Which occupied and virtual blocks of T1 and T2 matter: 8 electrons in 7 orbitals of malonaldehyde enol with its C4–O5 bond stretched to 2.60 Å

Malonaldehyde enol (C₃H₄O₂, SMILES O=C/C=C\O, with its heavy atoms numbered from the left), with its C4–O5 bond stretched from 1.33 to 2.60 Å. Bond lengths in Å: C3–C4 1.34. We keep 8 electrons in 7 localized RHF/6-31G orbitals, and freeze the other 30. Filled in the mean field: 1 = σ(C4–O5), 2 = σ(C3–C4), 3 = p(O5), 4 = π(C3–C4). Empty: 5 = π*(C3–C4), 6 = σ*(C4–O5), 7 = σ*(C3–C4).

H = Σ h_pq E_pq + ½ Σ (pq|rs)(E_pq E_rs − δ_qr E_ps), where E_pq = a_p†a_q + b_p†b_q, and a and b annihilate up and down electrons. Our bounds are for this finite model, defined by these rounded integrals, with h_pq = h_qp, (pq|rs) = (qp|rs) = (rs|pq) and all others zero. Repulsion integrals under 8 were replaced by their mean field. All energies are in millihartree.
h11 = −2922, h22 = −3589, h33 = −2921, h44 = −2699, h55 = −2492, h66 = −2886, h77 = −2299, h12 = 8, h16 = 34, h17 = 23, h26 = −20, h27 = 129, h34 = −7, h35 = −17, h45 = 169, h67 = 134
(11|11) = 483, (11|22) = 285, (11|33) = 505, (11|44) = 250, (11|55) = 267, (11|66) = 444, (11|77) = 282, (22|22) = 750, (22|33) = 175, (22|44) = 506, (22|55) = 516, (22|66) = 412, (22|77) = 676, (33|33) = 775, (33|44) = 167, (33|55) = 172, (33|66) = 398, (33|77) = 176, (44|44) = 444, (44|55) = 460, (44|66) = 338, (44|77) = 491, (55|55) = 498, (55|66) = 370, (55|77) = 521, (66|66) = 503, (66|77) = 406, (77|77) = 663
(12|12) = 14, (13|13) = 24, (15|15) = 8, (16|16) = 186, (17|17) = 13, (24|24) = 62, (25|25) = 27, (26|26) = 28, (27|27) = 146, (36|36) = 15, (45|45) = 140, (46|46) = 11, (47|47) = 27, (56|56) = 16, (57|57) = 42, (67|67) = 29
(11|12) = 15, (11|16) = −84, (11|17) = 16, (11|26) = 18, (11|27) = −43, (11|45) = −55, (11|67) = −18, (22|12) = −21, (22|16) = 137, (22|17) = −37, (22|26) = −23, (22|27) = −9, (22|45) = −8, (22|67) = 13, (33|16) = −213, (33|17) = 31, (33|26) = 12, (33|27) = −17, (33|35) = 17, (33|45) = −26, (33|67) = −26, (44|12) = −9, (44|16) = 100, (44|17) = −23, (44|26) = −9, (44|45) = 9, (44|67) = 10, (55|16) = 115, (55|17) = −22, (55|67) = 14, (66|12) = 14, (66|16) = 31, (66|26) = 14, (66|27) = −80, (66|45) = −88, (77|12) = −18, (77|16) = 131, (77|17) = −35, (77|26) = −16, (77|27) = 10, (77|45) = 8, (77|67) = 13
(12|26) = 18, (12|27) = −18, (12|45) = −15, (12|67) = −14, (13|36) = −18, (14|56) = −9, (15|24) = −10, (15|46) = −8, (15|56) = 10, (15|57) = −8, (16|17) = −22, (16|27) = −39, (16|35) = −8, (16|45) = −39, (16|67) = 15, (17|26) = −10, (17|27) = −10, (17|45) = −11, (17|67) = 12, (24|57) = 47, (25|47) = 26, (26|67) = −24, (27|45) = 108, (45|67) = −8, (46|56) = −12

We want the energy E of the lowest singlet to within 1.5, using only some blocks of the three-index conditions. A block takes each factor from one class of the mean field's orbitals: occupied (o), {1,2,3,4}; virtual (v), {5,6,7}. The variational 2-RDM (two-electron reduced density matrix) lower bound, or bootstrap, is a semidefinite program. Its unknowns are the one- and two-body moments (expectation values), and it minimizes ⟨H⟩ under conditions that the true state meets. The moments that it finds, the minimizer, need not be those of any state. They can be taken real, and averaged over spin rotations and the changes of orbitals' signs that leave H unchanged. We start with the sum rules ⟨N⟩ = 8, ⟨E_pq N⟩ = 8⟨E_pq⟩ and ⟨S²⟩ = 0, and with ⟨O†O⟩ ≥ 0 for every O that removes two electrons (the P condition), adds two (Q) or moves one (G). At each step we try further conditions, shortlist them, and from that list keep the cheapest that meets the target, or else the cheapest that gains at least half as much as the best. A new block can be a matrix of its own, or share one with other blocks, which adds the entries between them. If it joins the last matrix that we kept, we count only the rise in cost.

For orbital 1, say, α1 = a1†a1, β1 = b1†b1, α1′ = 1 − α1, n1 = E11, m1 = 2 − n1, S1 is its spin, and z1 projects on zero occupation. A configuration lists the number of electrons in each orbital. The upper bound comes from a truncated configuration-interaction (CI) trial state, here multireference CISD (up to two electrons moved from 2222000, 0222020 or 2220200), at −14590.70. Its main configurations, with their weights rounded down, are 2222000 80.7%, 0222020 12.0%, 2220200 2.6%, 1222010 1.6%, 2121101 0.67%, 1221110 0.62%. We build several such states with the help of full CI, which is affordable here, and pick one with a small error. Full CI also guides the search, by showing how much is left to gain. Numbers are computed in floating point unless they are called proved. Proved bounds are rounded outwards. Unproved energies and gains can be off by 1 in their last digit, as we round them so that they add up. Working uses the printed numbers, an expectation value given without working uses the unrounded moments, and a 0 may be a small number rounded.

Step 1. P, Q and G give −14598.61, which leaves a gap of 7.91. We show a few of the moments, rounded, in units of 10⁻⁴. We mostly pick ones that differ a lot from the trial state's, or that a test below depends on.
moment | meaning | trial state | minimizer
m4 | holes in π(C3–C4) | 785 | 931
z1 | σ(C4–O5) empty | 1309 | 1357
m1n6 | holes in σ(C4–O5) times electrons in σ*(C4–O5) | 5374 | 5600
m2n6 | holes in σ(C3–C4) times electrons in σ*(C4–O5) | 51 | 204
E54² | a pair from π(C3–C4) to π*(C3–C4) | −3469 | −3650
E41E65 | electrons from σ(C4–O5) to π(C3–C4) and from π*(C3–C4) to σ*(C4–O5) | 819 | 1233
E72E54 | electrons from σ(C3–C4) to σ*(C3–C4) and from π(C3–C4) to π*(C3–C4) | −1513 | −1709
Against the trial state, the minimizer changes the terms of H that move no electrons by +12.5. Among the others, it saves most on moving two electrons from σ(C3–C4) and π(C3–C4) to π*(C3–C4) and σ*(C3–C4) (−4.8), then a pair from π(C3–C4) to π*(C3–C4) (−2.5), then a pair from σ(C3–C4) to σ*(C3–C4) (−2.5).
With K = n5 + n6 + n7 electrons excited, ⟨K(K − 1)⟩/⟨K⟩ would be 1 for double excitations alone. It is 1.08 in the trial state and 1.25 in the minimizer, whose excitations come in larger bunches.

To find the numbered tests, we scan thousands of simple three-index inequalities at the minimizer, and pick a few that it breaks, favouring short ones with a large estimated gain.

Erdahl's T2 condition is ⟨O†O + OO†⟩ ≥ 0 for any sum O of products of a creator followed by two annihilators. The three-body terms cancel.
(1) This tests the amplitude for moving two electrons from σ(C4–O5) and π*(C3–C4) to π(C3–C4) and σ*(C4–O5) with the T2 operators u = b1†a1a6, v = b1†a4a5 and w = b4†a1a5, writing (u,v) for ⟨u†v + vu†⟩.
(u,u) = ⟨α1β1′α6 + α1′β1α6′⟩ = ⟨α1′ − α1′β1′ − α1′α6 + β1′α6⟩ = 1480 − 1357 − 1449 + 1351 = 25
(v,v) = ⟨β1′α4α5 + β1α4′α5′⟩ = ⟨α4′ − β1′α4′ + β1′α5 − α4′α5⟩ = 465 − 126 + 118 − 424 = 33
(w,w) = ⟨α1β4′α5 + α1′β4α5′⟩ = ⟨α1′ − α1′β4′ − α1′α5 + β4′α5⟩ = 1480 − 126 − 116 + 400 = 1638
(u,v) = ⟨a1†a6†a5a4⟩ = −7
(u,w) = ⟨−a6†b4†b1a5⟩ = −338
(v,w) = ⟨−a4†b4†b1a1⟩ = −103
For O = 5u + 2v + w, (O,O) = 25(25) + 4(33) + 1638 + 20(−7) + 10(−338) + 4(−103) = −1537, which is impossible. The trial state gives 468.

T1 is like T2, but for products of three annihilators.
(2) This tests the amplitude for moving two electrons from σ(C4–O5) and π*(C3–C4) to π(C3–C4) and σ*(C4–O5) with the T1 operators u = a1b5a6, v = a4a6b6 and w = a1b5a7.
(u,u) = ⟨α1β5α6 + α1′β5′α6′⟩ = ⟨α1′ − α1′β5 − α1′α6 + β5α6⟩ = 1480 − 118 − 1449 + 131 = 44
(v,v) = ⟨α4α6β6 + α4′α6′β6′⟩ = ⟨α4′ − α4′α6 − α4′β6 + α6β6⟩ = 465 − 107 − 102 + 1325 = 1581
(w,w) = ⟨α1β5α7 + α1′β5′α7′⟩ = ⟨α1′ − α1′β5 − α1′α7 + β5α7⟩ = 1480 − 118 − 50 + 66 = 1378
(u,v) = ⟨−a4†b6†b5a1⟩ = −338
(u,w) = ⟨−a7†a6α1′ + a7†a6β5⟩ = −(−202) + (−20) = 182
(v,w) = 0
For O = 9u + 2v − w, (O,O) = 81(44) + 4(1581) + 1378 + 36(−338) − 18(182) − 4(0) = −4178, which is impossible. The trial state gives 1581.

A condition's cost is its number of Lagrange multipliers: one for an equation or inequality, and r(r + 1)/2 for each spin block with r rows, which makes 3724 for P, Q and G. Its least eigenvalue is that of its matrix at the current minimizer, in the moments' units, with a row for each distinct product of operators. Its gain is the rise in the bound when we add it and solve again.
condition | cost | least eigenvalue | gain
T1 on ooo | 220 | 8105 | 0.00
T1 on oov | 1347 | −71 | 1.65
T1 on ovv | 744 | −80 | 1.59
T1 on vvv | 37 | 8104 | 0.00
T2 on o†oo | 2380 | −5.9 | 0.02
T2 on o†ov | 5832 | −68 | 1.93
T2 on o†vv | 744 | 8068 | 0.00
T2 on v†oo | 1347 | 8063 | 0.00
T2 on v†ov | 3294 | −72 | 1.69
T2 on v†vv | 423 | −9.1 | 0.04
We keep T1 on ovv, and the gap falls to 6.32.

Step 2.
moment | meaning | trial state | minimizer
m4 | holes in π(C3–C4) | 785 | 917
n6 | electrons in σ*(C4–O5) | 2815 | 2995
m2n7 | holes in σ(C3–C4) times electrons in σ*(C3–C4) | 202 | 267
n5n7 | electrons in π*(C3–C4) times electrons in σ*(C3–C4) | 93 | 145
E72E54 | electrons from σ(C3–C4) to σ*(C3–C4) and from π(C3–C4) to π*(C3–C4) | −1513 | −1672

(3) This tests the amplitude for moving an electron from σ*(C4–O5) to σ*(C3–C4) with the T2 operators u = b5†a2a7, v = b2†a2a4 and w = b5†a2a6.
(u,u) = ⟨α2β5′α7 + α2′β5α7′⟩ = ⟨α7 + α2′β5 − α2′α7 − β5α7⟩ = 116 + 41 − 82 − 54 = 21
(v,v) = ⟨α2β2′α4 + α2′β2α4′⟩ = ⟨β2′ − α2′β2′ + α2′α4′ − β2′α4′⟩ = 92 − 50 + 13 − 50 = 5
(w,w) = ⟨α2β5′α6 + α2′β5α6′⟩ = ⟨α6 + α2′β5 − α2′α6 − β5α6⟩ = 1498 + 41 − 35 − 102 = 1402
(u,v) = ⟨−a7†b2†b5a4⟩ = 10
(u,w) = ⟨a7†a6 − a7†a6α2′ − a7†a6β5⟩ = −211 − (−6) − (−10) = −195
(v,w) = ⟨−a6†b2†b5a4⟩ = 2
For O = 7u − 5v + w, (O,O) = 49(21) + 25(5) + 1402 − 70(10) + 14(−195) − 10(2) = −894, which is impossible. The trial state gives 421.

(4) This tests the amplitude for moving an electron from σ*(C4–O5) to σ*(C3–C4) with the T1 operators u = a2a4a7, v = a2a4a6 and w = a4a6a7.
(u,u) = ⟨α2α4α7 + α2′α4′α7′⟩ = ⟨α7 + α2′α4′ − α2′α7 − α4′α7⟩ = 116 + 13 − 82 − 31 = 16
(v,v) = ⟨α2α4α6 + α2′α4′α6′⟩ = ⟨α6 + α2′α4′ − α2′α6 − α4′α6⟩ = 1498 + 13 − 35 − 98 = 1378
(w,w) = ⟨α4α6α7 + α4′α6′α7′⟩ = ⟨α4′ − α4′α6 − α4′α7 + α6α7⟩ = 459 − 98 − 31 + 41 = 371
(u,v) = ⟨a7†a6 − a7†a6α2′ − a7†a6α4′⟩ = −211 − (−6) − (−15) = −190
(u,w) = ⟨a6†a2α4′ − a6†a2α7⟩ = −29 − 6 = −35
(v,w) = ⟨−a7†a2α4′ + a7†a2α6⟩ = −1 + 23 = 22
For O = 14u + 2v + w, (O,O) = 196(16) + 4(1378) + 371 + 56(−190) + 28(−35) + 4(22) = −2513, which is impossible. The trial state gives 980.

From here on we list a block on its own only if its least eigenvalue is negative, and among the six lowest for single blocks. We try only a few shared matrices: up to five that add a block to the last matrix that we kept and, from step 3, up to two that pair new blocks of the other type, T1 or T2. Where there are more to choose from, we compare their least eigenvalues, and favour low ones. We solve with 12 conditions, and list 6.
condition | cost | least eigenvalue | gain
T1 on oov | 1347 | −31 | 1.17
T2 on o†ov | 5832 | −25 | 0.53
T2 on v†ov | 3294 | −18 | 0.70
T1 on ovv and ooo in one matrix | 988 | −30 | 0.80
T1 on ovv and oov in one matrix | 3291 | −49 | 2.27
T1 on ovv and vvv in one matrix | 337 | −12 | 0.17
We keep T1 on oov, and the gap falls to 5.15.

Step 3.
moment | meaning | trial state | minimizer
n6 | electrons in σ*(C4–O5) | 2815 | 2970
m1n6 | holes in σ(C4–O5) times electrons in σ*(C4–O5) | 5374 | 5584
m2n6 | holes in σ(C3–C4) times electrons in σ*(C4–O5) | 51 | 186
E62E67 | electrons from σ(C3–C4) to σ*(C4–O5) and from σ*(C3–C4) to σ*(C4–O5) | 0 | 40
E72E54 | electrons from σ(C3–C4) to σ*(C3–C4) and from π(C3–C4) to π*(C3–C4) | −1513 | −1645

(5) This tests the amplitude for moving two electrons from σ(C3–C4) and σ*(C3–C4) to σ*(C4–O5) with the T1 operators u = a1a6b6, v = a1a2b7 and w = a1a4b5.
(u,u) = ⟨α1α6β6 + α1′α6′β6′⟩ = ⟨α1′ − α1′α6 − α1′β6 + α6β6⟩ = 1488 − 1444 − 1348 + 1315 = 11
(v,v) = ⟨α1α2β7 + α1′α2′β7′⟩ = ⟨β7 + α1′α2′ − α1′β7 − α2′β7⟩ = 116 + 35 − 60 − 47 = 44
(w,w) = ⟨α1α4β5 + α1′α4′β5′⟩ = ⟨β5 + α1′α4′ − α1′β5 − α4′β5⟩ = 435 + 38 − 57 − 373 = 43
(u,v) = ⟨a6†b6†b7a2⟩ = 20
(u,w) = ⟨a6†b6†b5a4⟩ = 16
(v,w) = ⟨a2†b7†b5a4⟩ = −17
For O = 2u − v − w, (O,O) = 4(11) + 44 + 43 − 4(20) − 4(16) + 2(−17) = −47, which is impossible. The trial state gives 80.

We solve with 12 conditions, and list 6.
condition | cost | least eigenvalue | gain
T2 on o†ov | 5832 | −4.0 | 0.07
T2 on v†ov | 3294 | −1.9 | 0.03
T1 on oov and ooo in one matrix | 1252 | −7.8 | 0.15
T1 on oov and vvv in one matrix | 439 | −13 | 0.39
T2 on o†ov and v†ov in one matrix | 17766 | −30 | 1.06
T2 on o†oo and o†ov in one matrix | 15508 | −30 | 0.42
The last addition has cut the gain of T2 on o†ov from 0.53 to 0.07. We keep T2 on o†ov and v†ov in one matrix, and the gap falls to 4.09.

Step 4.
moment | meaning | trial state | minimizer
m4 | holes in π(C3–C4) | 785 | 861
n6 | electrons in σ*(C4–O5) | 2815 | 2955
m2n6 | holes in σ(C3–C4) times electrons in σ*(C4–O5) | 51 | 148
E61 | an electron from σ(C4–O5) to σ*(C4–O5) | 1013 | 1078
E61E54 | electrons from σ(C4–O5) to σ*(C4–O5) and from π(C3–C4) to π*(C3–C4) | 634 | 850
Against the trial state, the minimizer changes the terms of H that move no electrons by +8.2. Among the others, it saves most on moving an electron from σ(C4–O5) to σ*(C4–O5) (−2.2), then two electrons from σ(C4–O5) and π(C3–C4) to π*(C3–C4) and σ*(C4–O5) (−1.9), then two electrons from σ(C3–C4) and π(C3–C4) to π*(C3–C4) and σ*(C3–C4) (−1.9).

We solve with 10 conditions, and list 4.
condition | cost | least eigenvalue | gain
T2 on o†ov, v†ov and o†oo in one matrix | 15148 | −13 | 0.69
T2 on o†ov, v†ov and o†vv in one matrix | 7800 | −20 | 0.59
T2 on o†ov, v†ov and v†oo in one matrix | 10923 | −18 | 0.71
T2 on o†ov, v†ov and v†vv in one matrix | 5715 | −13 | 0.63
We keep T2 on o†ov, v†ov and v†vv in one matrix, and the gap falls to 3.46.

Step 5.
moment | meaning | trial state | minimizer
m1 | holes in σ(C4–O5) | 2866 | 2967
m4 | holes in π(C3–C4) | 785 | 850
n6 | electrons in σ*(C4–O5) | 2815 | 2929
E61 | an electron from σ(C4–O5) to σ*(C4–O5) | 1013 | 1078
E72E54 | electrons from σ(C3–C4) to σ*(C3–C4) and from π(C3–C4) to π*(C3–C4) | −1513 | −1606

We solve with 9 conditions, and list 4.
condition | cost | least eigenvalue | gain
T2 on o†ov, v†ov, v†vv and o†oo in one matrix | 17092 | −8.7 | 0.48
T2 on o†ov, v†ov, v†vv and o†vv in one matrix | 8880 | −16 | 0.48
T2 on o†ov, v†ov, v†vv and v†oo in one matrix | 12381 | −19 | 1.19
T1 on ooo and vvv in one matrix | 421 | 8036 | 0.00
We keep T2 on o†ov, v†ov, v†vv and v†oo in one matrix, and the gap falls to 2.27.

Step 6.
moment | meaning | trial state | minimizer
m1 | holes in σ(C4–O5) | 2866 | 2943
m3 | holes in p(O5) | 3 | 30
n6 | electrons in σ*(C4–O5) | 2815 | 2915
E61 | an electron from σ(C4–O5) to σ*(C4–O5) | 1013 | 1066
E72E54 | electrons from σ(C3–C4) to σ*(C3–C4) and from π(C3–C4) to π*(C3–C4) | −1513 | −1597

We solve with 7 conditions, and list 3.
condition | cost | least eigenvalue | gain
T2 on o†ov, v†ov, v†vv, v†oo and o†oo in one matrix | 20596 | −9.3 | 0.71
T2 on o†ov, v†ov, v†vv, v†oo and o†vv in one matrix | 10824 | −8.2 | 0.35
T1 on ooo and vvv in one matrix | 421 | 8054 | 0.00
We keep T2 on o†ov, v†ov, v†vv, v†oo and o†oo in one matrix, and the gap falls to 1.56.

Step 7.
moment | meaning | trial state | minimizer
m1 | holes in σ(C4–O5) | 2866 | 2944
n6 | electrons in σ*(C4–O5) | 2815 | 2889
S1·S5 | spin correlation of σ(C4–O5) and π*(C3–C4) | −6 | −16
E61 | an electron from σ(C4–O5) to σ*(C4–O5) | 1013 | 1068
E72E54 | electrons from σ(C3–C4) to σ*(C3–C4) and from π(C3–C4) to π*(C3–C4) | −1513 | −1579
Against the trial state, the minimizer changes the terms of H that move no electrons by +4.15. Among the others, it saves most on moving two electrons from σ(C3–C4) and π(C3–C4) to π*(C3–C4) and σ*(C3–C4) (−1.44), then an electron from σ(C4–O5) to σ*(C4–O5) (−1.33), then a pair from σ(C3–C4) to σ*(C3–C4) (−0.87).

We solve with 5 conditions, and list 2.
condition | cost | least eigenvalue | gain
T2 on o†ov, v†ov, v†vv, v†oo, o†oo and o†vv in one matrix | 13416 | −3.1 | 0.30
T1 on ooo and vvv in one matrix | 421 | 8093 | 0.00
We keep T2 on o†ov, v†ov, v†vv, v†oo, o†oo and o†vv in one matrix, and the gap falls to 1.26.

T2′ extends T2 by letting each of its two squares add its own single annihilators, on any of the same orbitals, to O.
These seven additions cost 71965, and meet the target. Leaving out each matrix in turn would lose 0.00, 0.00 and 3.89. So T1 on oov, the costliest that the target can spare, could now be dropped, which would save 1347 and leave a gap of 1.26. For comparison, P, Q and G would leave 3.01 with all of T1 at a cost of 6958, or 1.26 with all of T2′ at a cost of 74781.

For the conditions that we kept, the Lagrange multipliers write H as a constant plus terms with nonnegative expectation values (a sum-of-squares certificate, too long to print). Rounding them and the trial state, checking in exact arithmetic and rounding the result outwards proves −14591.97 ≤ E ≤ −14590.70.
Evaluating the certificate in the trial state shows where the remaining gap is, rounded so as to add up: 0.01 in P, 0.04 in Q, 0.23 in G and 0.98 in T2 on o†ov, v†ov, v†vv, v†oo, o†oo and o†vv in one matrix. The other conditions have under 0.01 each. Full CI gives −14591.67, so 0.97 of the gap is the trial state's own error.